The three lowest ³D levels of O⁶⁺, with the repulsion screened at κ = 2

Two electrons move in continuous space around a fixed nucleus of charge 8. In atomic units,
H = p₁²/2 + p₂²/2 − 8/r₁ − 8/r₂ + exp(−2r₁₂)/r₁₂.
The ³D sector has L = 2, even parity and antisymmetry in the positions of 1 and 2. Its continuum starts at E∞ = −32, the 1s energy of O⁷⁺. Enclose its lowest levels E₁ ≤ E₂ ≤ E₃, relative to the binding energies Bₖ = E∞ − Eₖ, taking the bound on E₄ from a homotopy.

Bounds and the final ranges are rounded outwards (lower ends down, upper ends up), but Ritz values along the path to the nearest. Gaps, shortfalls and margins come from the printed numbers, unless stated otherwise.

The start. Dropping exp(−2r₁₂)/r₁₂ leaves the hydrogenic H(0), whose lowest ³D levels are at least −35.556 (1s3d), −34.000 (1s4d), −33.280 (1s5d), −32.889 (1s6d), −32.654 (1s7d), −32.500 (1s8d), −32.396 (1s9d), −32.320 (1s10d), −32.265 (1s11d) and −32.223 (1s12d).

The homotopy. H(t) = H(0) + t × exp(−2r₁₂)/r₁₂ increases with t, so a lower bound on a level holds for all later t. Each step picks a t at which level j is still under the known bound ρ on level j + 1, and bounds level j by Temple's inequality, Eⱼ ≥ ⟨H⟩ − σ²/(ρ − ⟨H⟩), for a function of 170 terms with variance σ². It starts from H(0)'s level 5, and rounds each bound down:
t | known | ⟨H(t)⟩ | σ² | new
1 | E₅ ≥ −32.654 | −32.8756 | 1.47e-5 | E₄ ≥ −32.876
So the index falls from 5 to 4, and that level's Ritz value at t = 1 is −32.876.

The lowest Ritz values along the path, in the homotopy's space of 170 terms:
t | E₁ | E₂ | E₃ | E₄
0 | −35.556 | −34.000 | −33.280 | −32.889
0.25 | −35.523 | −33.988 | −33.274 | −32.885
0.5 | −35.491 | −33.976 | −33.268 | −32.882
0.75 | −35.461 | −33.965 | −33.262 | −32.879
1 | −35.431 | −33.953 | −33.257 | −32.876

Temple and Lehmann. Take the bound on E₄ as ρ = −32.876. No level lies between E₃ and ρ, so (H − E₃)(H + 32.876) ≥ 0. Any ψ with ⟨H⟩ < −32.876 and variance σ² then gives E₃ ≥ ⟨H⟩ − σ²/(−32.876 − ⟨H⟩). Temple's bound uses the third Rayleigh–Ritz function, and Lehmann's the function that maximizes the right-hand side, among
ψ = [w₂²P(Ω) + w₁w₂P(Ω − 2) + w₁²P(Ω − 4)] exp(−8r₁ − 1.4r₂) + [w₂²P(Ω − 2) + w₁w₂P(Ω − 3)] exp(−8r₁ − 8r₂) − (1 ↔ 2),
where wⱼ = xⱼ + iyⱼ, and each P(n) is any polynomial of degree n in r₁, r₂, r₁₂ (absent for n < 0). The table gives the Ritz upper bound, that function's variance, the two lower bounds, and the gap from Lehmann to Ritz.
Ω | terms | Ritz | σ² | Temple | Lehmann | gap/B₃ | seconds
1 | 4 | −2.3 | 346 | – | – | – | 0.04
2 | 12 | −33.22916 | 0.0282 | −33.310 | −33.270 | 0.032 | 0.1
3 | 28 | −33.25580 | 0.00332 | −33.2646 | −33.2608 | 0.0040 | 0.2
4 | 57 | −33.25677 | 5.20e-4 | −33.2582 | −33.25721 | 3.5e-4 | 0.6
5 | 103 | −33.256783 | 1.31e-4 | −33.25713 | −33.256862 | 6.3e-5 | 2
6 | 171 | −33.2567847 | 1.36e-5 | −33.256821 | −33.2567924 | 6.1e-6 | 3
Up to Ω = 1 the Ritz value exceeds −32.876, so no lower bound is given. Interval arithmetic certifies −33.2567924 ≤ E₃ ≤ −33.2567847, and the upper bound gives the scale B₃ ≈ 1.257.

A certificate of 10 terms:
ψ = (1 − 1.134r₂ + 0.002333r₁₂ + 0.3342r₂² − 0.0007839r₁₂² − 0.0234r₂³ + 0.00007857r₁₂³) w₂² exp(−8r₁ − 1.4r₂) + (−0.06992 − 0.8043r₂ + 0.4727r₁₂) w₂² exp(−8r₁ − 8r₂) − (1 ↔ 2)
has ⟨H⟩ ≈ −33.25493 and σ² ≈ 0.00228. Subtracting 0.00228/0.37893 gives E₃ ≥ −33.2610, which is 0.0034 B₃ short of the upper bound. Refitting without each term in turn, with unrounded coefficients, multiplies the shortfall by 8.8, 6.8, 1.1, 4.5, 1.0, 2.4, 1.0, 1.1, 1.4, 2.0.

What mattered for E₃. With the space at Ω = 5 restricted in one way at a time, the unrounded bounds lie this far from the unrounded Ritz value at Ω = 6, in units of B₃:
restriction | terms | Ritz above | Lehmann below
full space | 103 | 1.2e-6 | 6.1e-5
without exp(−8r₁ − 8r₂) | 80 | 1.0e-4 | 4.3e-4
no r₁₂ in P | 46 | 2.9e-5 | 4.5e-4
even powers of r₁₂ in P | 65 | 8.4e-6 | 4.1e-4
P linear in r₁₂ | 75 | 2.3e-6 | 2.3e-4
P quadratic in r₁₂ | 91 | 1.3e-6 | 9.8e-5
only the factor w₂² | 76 | 1.6e-6 | 9.8e-5

Level 2. The lower bound on E₃, rounded down, now serves as ρ = −33.257, with
ψ = [w₂²P(Ω) + w₁w₂P(Ω − 2) + w₁²P(Ω − 4)] exp(−8r₁ − 2.3r₂) + [w₂²P(Ω − 2) + w₁w₂P(Ω − 3)] exp(−8r₁ − 8r₂) − (1 ↔ 2).
Ω | terms | Ritz | σ² | Temple | Lehmann | gap/B₂ | seconds
1 | 4 | −33.80 | 0.442 | −34.62 | −34.61 | 0.41 | 0.04
2 | 12 | −33.949 | 0.0273 | −33.989 | −33.962 | 0.0067 | 0.1
3 | 28 | −33.9530 | 0.00364 | −33.9583 | −33.9550 | 0.0010 | 0.3
4 | 57 | −33.953199 | 2.06e-4 | −33.95350 | −33.95344 | 1.2e-4 | 0.6
5 | 103 | −33.953201 | 2.46e-5 | −33.953237 | −33.953227 | 1.3e-5 | 2
6 | 171 | −33.9532018 | 1.96e-6 | −33.9532047 | −33.9532040 | 1.1e-6 | 3
At Ω = 2, by the unrounded values, Lehmann gives up about 0.0025 in ⟨H⟩ to cut σ² from 0.0273 to 0.0106. So −33.9532040 ≤ E₂ ≤ −33.9532018, and the upper bound gives the scale B₂ ≈ 1.953.

A certificate of 9 terms:
ψ = (1 + 0.00099r₁₂ − 0.37r₂² − 0.065r₁r₂ + 0.065r₁r₁₂ − 0.029r₂³ + 0.017r₁r₂² − 0.017r₁r₁₂²) w₂² exp(−8r₁ − 2.3r₂) + (0.49r₁₂) w₂² exp(−8r₁ − 8r₂) − (1 ↔ 2)
has ⟨H⟩ ≈ −33.95085 and σ² ≈ 0.00373. Subtracting 0.00373/0.69385 gives E₂ ≥ −33.9563, which is 0.0016 B₂ short of the upper bound. Refitted without each term in turn, the shortfall grows by factors of 82, 1.0, 12, 1.4, 1.4, 1.7, 1.3, 1.3, 2.8.

Uncertified moments of three trial functions for E₂, where a cusp is the mean logarithmic slope of ψ at contact:
function | Ritz, Ω = 2 | Lehmann, Ω = 2 | Ritz, Ω = 6
⟨r₁⟩ = ⟨r₂⟩ | 1.394 | 1.363 | 1.441
⟨r₁₂⟩ | 2.609 | 2.546 | 2.702
⟨1/r₁₂⟩ | 0.4976 | 0.5180 | 0.4843
cusp in r₁ (Kato's value: −8) | −8.001 | −8.000 | −8.000

Level 1. The lower bound on E₂, rounded down, now serves as ρ = −33.96, with
ψ = [w₂²P(Ω) + w₁w₂P(Ω − 2) + w₁²P(Ω − 4)] exp(−8r₁ − 3.9r₂) + [w₂²P(Ω − 2) + w₁w₂P(Ω − 3)] exp(−8r₁ − 8r₂) − (1 ↔ 2).
Ω | terms | Ritz | σ² | Temple | Lehmann | gap/B₁ | seconds
0 | 1 | −34.46 | 6.23 | −47 | −47 | 3.7 | 0.03
1 | 4 | −35.296 | 1.101 | −36.13 | −35.66 | 0.11 | 0.04
2 | 12 | −35.419 | 0.193 | −35.56 | −35.439 | 0.0058 | 0.1
3 | 28 | −35.43029 | 0.0166 | −35.442 | −35.43127 | 2.9e-4 | 0.3
4 | 57 | −35.430863 | 8.95e-4 | −35.43148 | −35.430916 | 1.5e-5 | 0.6
5 | 103 | −35.4308842 | 3.78e-5 | −35.430910 | −35.4308887 | 1.3e-6 | 2
At Ω = 2, by the unrounded values, Lehmann gives up about 0.017 in ⟨H⟩ to cut σ² from 0.193 to 0.0525. So −35.4308887 ≤ E₁ ≤ −35.4308842, and the upper bound gives the scale B₁ ≈ 3.431.

A certificate of 8 terms:
ψ = (r₂ + 0.043r₁₂ − 0.39r₂² + 0.00052r₁r₁₂ − 0.015r₁₂² + 0.41r₂³) w₂² exp(−8r₁ − 3.9r₂) + (0.26 + 0.39r₂) w₂² exp(−8r₁ − 8r₂) − (1 ↔ 2)
has ⟨H⟩ ≈ −35.42634 and σ² ≈ 0.00996. Subtracting 0.00996/1.46634 gives E₁ ≥ −35.4332, which is 6.7e-4 B₁ short of the upper bound. Refitted without each term in turn, the shortfall grows by factors of 58, 3.2, 3.3, 1.0, 1.9, 11, 28, 1.9.

Where the slack in E₁ is. By quadrature, each range of the larger distance holds these shares of the Ritz function's probability and variance:
max(r₁, r₂) | probability at Ω = 4 | σ² at Ω = 2 | σ² at Ω = 4
below 0.06 | < 0.1% | 0.2% | 1.3%
0.06 to 0.3 | 0.1% | 53.3% | 61.7%
0.3 to 1 | 24.9% | 32.0% | 24.1%
1 to 3 | 74.5% | 13.4% | 9.0%
above 3 | 0.5% | 1.1% | 3.9%

What the starting level buys:
start at t = 0 | steps in t | E₄ ≥ | margin over E₃'s upper bound, in B₃
E₄ ≥ −32.889 | none | −32.889 | 0.29
E₅ ≥ −32.654 | 1 | −32.876 | 0.30
E₆ ≥ −32.5 | 1, 1 | −32.876 | 0.30
E₇ ≥ −32.396 | 1, 1, 1 | −32.876 | 0.30
E₈ ≥ −32.32 | 1, 1, 1, 1 | −32.876 | 0.30
E₉ ≥ −32.265 | 1, 1, 1, 1, 1 | −32.876 | 0.30
E₁₀ ≥ −32.223 | 1, 1, 1, 1, 1, 1 | −32.876 | 0.30

What follows. One unit of energy is about 27.211 eV, and the approximate values come from the lower ends. The last 2 columns show how far each lower bound falls short of the best upper one, divided by that level's scale.
k | Bₖ | ≈ Bₖ in eV | H(0) | Lehmann
1 | 3.4308842 to 3.4308887 | 93.4 | 0.036 | 1.3e-6
2 | 1.9532018 to 1.9532040 | 53.1 | 0.024 | 1.1e-6
3 | 1.2567847 to 1.2567924 | 34.2 | 0.018 | 6.1e-6
The fourth ³D level is bound by at most 0.88.